Lower bounds from smaller clusters, for charges (−1, −1, −1, +3) of masses (10, 2, 2, 1)

Four point charges move in continuous three-dimensional space, with H = Σ pᵢ²/2mᵢ + Σᵢ<ⱼ qᵢqⱼ/rᵢⱼ and ħ = 1. Particles 1 to 4 have charges −1, −1, −1, +3 and masses 10, 2, 2, 1. E is the bottom of the spectrum, at zero total momentum, with identical particles symmetric in space. Labels such as 14 name groups of particles. Bound E by splitting H.

Bounds are rounded outwards (lower ones down, upper ones up). Gaps, and percentages of them, come from the printed numbers.

If H is split into pieces, E is at least the sum of their ground energies. An attraction −g/r with kinetic energy νk²/2, where the momentum k is conjugate to the separation, has the ground energy −g²/(2ν). An isolated pair has ν = 1/mᵢ + 1/mⱼ:
attracting pairs | g | ν | energy alone
14 | 3 | 1.1 | −45/11
24, 34 | 3 | 1.5 | −3

Drop the repulsions (12, 13, 23) and divide each particle's kinetic energy equally among its attractions. Rounded down, the pairs get ν₁₄ = 13/30; ν₂₄ = ν₃₄ = 5/6, so E ≥ −½[9/(13/30) + 2 × 9/(5/6)] ≥ −21.185. Better, particle 4 gives 0.6 to 14, 0.2 to 24 and 0.2 to 34. Then ν₁₄ = ν₂₄ = ν₃₄ = 0.7, and E ≥ −½[3 × 9/0.7] ≥ −19.286.

At zero total momentum p₁ can be eliminated, and any combination Σcₙpₙ with cⱼ − cᵢ = 1 (and c₁ = 0) is conjugate to the separation of i and j. A semidefinite program picks
k₁₄ = 0.405p₂ + 0.405p₃ + p₄, ν₁₄ = 0.834
k₂₄ = −0.651p₂ + 0.026p₃ + 0.349p₄, ν₂₄ = 1.09
k₃₄ = 0.026p₂ − 0.651p₃ + 0.349p₄, ν₃₄ = 1.09
To three decimals, Σνk² is 0.599p₂² + 0.599p₃² + 1.1p₄² + 0.2p₂·p₃ + 0.2p₂·p₄ + 0.2p₃·p₄, and twice the kinetic energy is 0.6p₂² + 0.6p₃² + 1.1p₄² + 0.2p₂·p₃ + 0.2p₂·p₄ + 0.2p₃·p₄. Unrounded, the latter minus the former is positive semidefinite. So E ≥ −½[9/0.834 + 2 × 9/1.09] ≥ −13.653.

A triple can also keep part of a repulsion. Each takes a positive part of the kinetic form, which fixes its three ν (rounded here, with their shares of the isolated values; the rest of each is spent in triples that lack that pair). Its energy is at least inf (hφ)/φ for its Hamiltonian h and any φ > 0 (Barta). Here log φ is a polynomial of 255 terms in compactified distances, and Bernstein expansions verify the infimum. With optimized shares:
124 (and likewise 134): potential −1.5/r₁₄ − 1.77/r₂₄ + 1/r₁₂, with ν₁₄ = 0.5214 (47%), ν₂₄ = 0.8281 (55%), ν₁₂ = 0.2152 (36%). Its pair 14 alone would have −2.158, and the triple is above −3.0117.
234: potential −1.23/r₂₄ − 1.23/r₃₄ + 1/r₂₃, with ν₂₄ = 0.5302 (35%), ν₃₄ = 0.5302 (35%), ν₂₃ = 0.2910 (29%). Its pair 24 alone would have −1.427, and the triple is above −1.7309.
So E ≥ −2 × 3.0117 − 1.7309 ≥ −7.755.

From above, 200 correlated Gaussians give E ≤ −7.454, in ball arithmetic. Relative to that energy:
pieces | E ≥ | gap | seconds
pairs, equal shares | −21.185 | 184% | –
pairs, tuned shares | −19.286 | 159% | –
pairs, mixed momenta | −13.653 | 83% | 0.02
triples | −7.755 | 4.0% | 52
Thus −7.755 ≤ E ≤ −7.454, from the row for triples. Triples close 95% of the gap that pairs leave.

The rest is uncertified. The triples' own trial energies add up to −7.731, so up to about 8.0% of their gap comes from bounding them, and the rest from the splitting. With the repulsions dropped, the best triples would give about −13.3. In the Gaussian state the repulsion is 3.04 (12, 13) and 1.12 (23), or 67% of the pairs' gap of 6.199. Each triple's mean in that state exceeds its bound. The last column is the loss, relative to |E|, of the best splitting without that triple and its copies.
triple | mean | excess, over all copies | loss without it
124 (×2) | −2.9164 | 0.1906 | 53%
234 | −1.6214 | 0.1095 | 17%

The relaxations' optimal ⟨1/r⟩, beside the Gaussian state's:
pairs | coupling | pairs' optimum | triples' optimum | Gaussians
12, 13 | +1 | dropped | 1.5 | 1.52
14 | −3 | 3.60 | 2.8 | 2.82
23 | +1 | dropped | 1.0 | 1.12
24, 34 | −3 | 2.75 | 1.8 | 1.77